Error bounds on the dipole moment μ_y of 2-pyrimidinone

2-Pyrimidinone, C₄H₄N₂O, is the planar ring NH–C(O)–N–CH–CH–CH, numbered 1 to 6 in that order, with O7 on C2. The ring atoms lie on a circle in the yz plane, with z pointing from its centre to N1 and numbers increasing from +z towards +y, and outside bonds are radial. It has N1–C2 = 1.41, C2–N3 = 1.40, N3–C4 = 1.30, C4–C5 = 1.43, C5–C6 = 1.37, C6–N1 = 1.36, C2–O7 = 1.21, N–H = 1.01 and C–H = 1.09 Å. Ĥ is the Coulomb Hamiltonian of 8 π electrons (42 more are frozen) in 7 orbitals: π₁² π₂² π₃² π₄² of Hartree–Fock (RHF) in cc-pVDZ, and the 3 virtual π combinations closest to the STO-3G space. Its rounded integrals define a finite-basis problem, not the continuum one. Energies are in mEh, with totals counted from E(RHF) = −337.586 Eh. The Fock levels are π₁ −624 (34% on N1), π₂ −493 (38% on O7), π₃ −467 (34% on C4), π₄ −335 (34% on C5), π₅ 165 (33% on C4), π₆ 250 (35% on C2) and π₇ 408 (22% on C2). Percentages are uncertified weights of orbitals on atoms and, below, of vectors in excitations i → a of the RHF determinant (only the largest are listed).

ψ is the lowest of 490 ¹A′ states (in Cs), and A is the dipole moment μ_y, Σqy over all charges q, about the centre of nuclear charge (in D). Operators are projected on these states. Atomic orbitals are the valence STO-3G functions, projected on the active orbitals and Löwdin-orthogonalized. Enclose ⟨A⟩ in ψ from the means E, a and standard deviations σ, Δ of Ĥ, A in trial states φ: configuration interaction truncated by excitation rank. A sharp floor under the second level may be used. Bounds are rounded outwards. Widths are taken from the printed bounds; other table entries, intermediate steps and diagnostics use unrounded values.

As an exception, ratios quoted in the text come from the printed numbers. Bounds on sin θ and the margin after ± are rounded up, and the worst-case cos θ down.

The one-electron matrix of A has the rounded eigenvalues −9.37, −4.41, −4.03, 1.26, 1.48, 7.19, 7.36, and the frozen electrons add −2.16. Filling the unrounded ones from either end with 4 pairs gives A₋ = −35.3 ≤ A ≤ A₊ = 32.5. Shell by shell, RHF gives −2.156 (frozen electrons) − 2×0.847 (π₁) − 2×2.252 (π₂) − 2×0.279 (π₃) + 2×1.199 (π₄) ≈ −6.5. The determinant's Δ² = 2×2.65² (π₄ → π₆) + 2×2.29² (π₄ → π₅) + 2×1.80² (π₃ → π₅) + 2×1.65² (π₂ → π₆) + 2×1.07² (π₂ → π₅) + 2×0.899² (π₂ → π₇) + … ≈ 6.48², and its σ² = 245² is 8.6% π₃² → π₅², 6.2% π₂² → π₆² and 6.0% π₄² → π₆². The second ¹A′ level (75% π₄ → π₅), rounded down, is β = 183. A verified Cholesky factorization of Ĥ − β plus a rank-one term proves that only ψ lies below it (this step needs the whole matrix, and is not timed below).

Write ψ = φ cos θ + χ sin θ, with χ ⊥ φ. Any admixture of levels above β adds to the spread of φ's energy, so (Temple, Eckart) tan θ ≤ σ/(β − E), which for CISD is 78.83/(183 + 64.5): at worst, sin θ = 0.3035 and cos θ = 0.9528. If B ⪰ 0 has mean b in φ, Cauchy–Schwarz gives ⟨B⟩ ≥ ⟨ψ|B|φ⟩²/b ≥ (b cos θ − Δ sin θ)²/b for a positive bracket (Weinhold). Here a = −5.81 and Δ = 5.872. For B = A + 35.3 the bracket is 29.49×0.9528 − 5.872×0.3035 = 26.32, so ⟨A⟩ ≥ −35.3 + 26.32²/29.49 ≈ −11.9. For B = 32.5 − A the bracket is 38.31×0.9528 − 5.872×0.3035 = 34.72, so ⟨A⟩ ≤ 32.5 − 34.72²/38.31 ≈ 1.1. Without Δ, the bound a ± (A₊ − A₋) sin θ = −5.81 ± 20.6 is 3.2 times as wide.

The same steps for each trial state, with the milliseconds taken to find it, give:
φ | dimension | ms | E | σ | a | Δ | sin θ ≤ | lower | upper
RHF | 1 | <0.1 | 0.0 | 245 | −6.52 | 6.48 | 0.802 | −30.3 | 24.1
CISD | 91 | 1 | −64.5 | 78.8 | −5.81 | 5.87 | 0.304 | −11.9 | 1.1
CISDT | 255 | 6 | −65.7 | 71.4 | −5.78 | 5.85 | 0.277 | −11.1 | 0.2
CISDTQ | 420 | 17 | −68.6 | 12.0 | −5.72 | 5.80 | 0.0478 | −6.4 | −5.0
CISDTQ5 | 480 | 21 | −68.6 | 9.31 | −5.72 | 5.80 | 0.0370 | −6.19 | −5.23

The RHF value, −6.516, is first excluded by CISDTQ, and CISDTQ5 proves that correlation in this space raises ⟨A⟩ by 0.32 to 1.29 D. ⟨A⟩ is negative, as CISDTQ is the first to prove. The width at CISDTQ5 is 120% of 0.801, the distance from RHF's −6.516 to the uncertified true −5.715.

Diagonalization (uncertified) gives E₀ = −68.61 and ⟨A⟩ = −5.715, and locates the slack. For some of the trial states, the table compares the bound on sin θ that an exact E₀ would allow with the true value, and then shows what the error χ is made of and how much it changes ⟨A⟩:
φ | E − E₀ | Eckart's √((E − E₀)/(β − E₀)) | true sin θ | χ | cosine of χ and (A − a)φ | linear term, sin 2θ ⟨χ, Aφ⟩ | ⟨A⟩ − a
CISD | 4.1 | 0.13 | 0.058 | 52% quadruples | 0.14 | 0.092 | 0.098
CISDT | 3.0 | 0.11 | 0.044 | 87% quadruples | 0.11 | 0.057 | 0.064
CISDTQ | 0.058 | 0.016 | 0.0050 | 50% 5-fold excitations | 0.030 | 0.0017 | 0.0019
CISDTQ5 | 0.031 | 0.012 | 0.0034 | 97% 6-fold excitations | 0.024 | 0.00094 | 0.0010

At CISDT, the bound on sin θ is 6.3 times the truth: it allows for an error only 252 above E₀, while the root-mean-square excitation is 1610. For CISDT, (A − a)φ is 90% singles and χ mainly quadruples, and taking the two as parallel overstates the linear term 9.1-fold.

With CISDTQ5's sin θ ≤ 0.0370, other observables are bounded too:
observable | range | RHF | a | Δ | lower | upper
C5–C6 π bond order, ½(u†v + v†u) summed over spin, for their atomic p_x orbitals u and v | [−1, 1] | 0.802 | 0.775 | 0.400 | 0.742 | 0.804
π population of C4, the number of electrons in its atomic orbital | [0, 2] | 0.791 | 0.847 | 0.598 | 0.802 | 0.893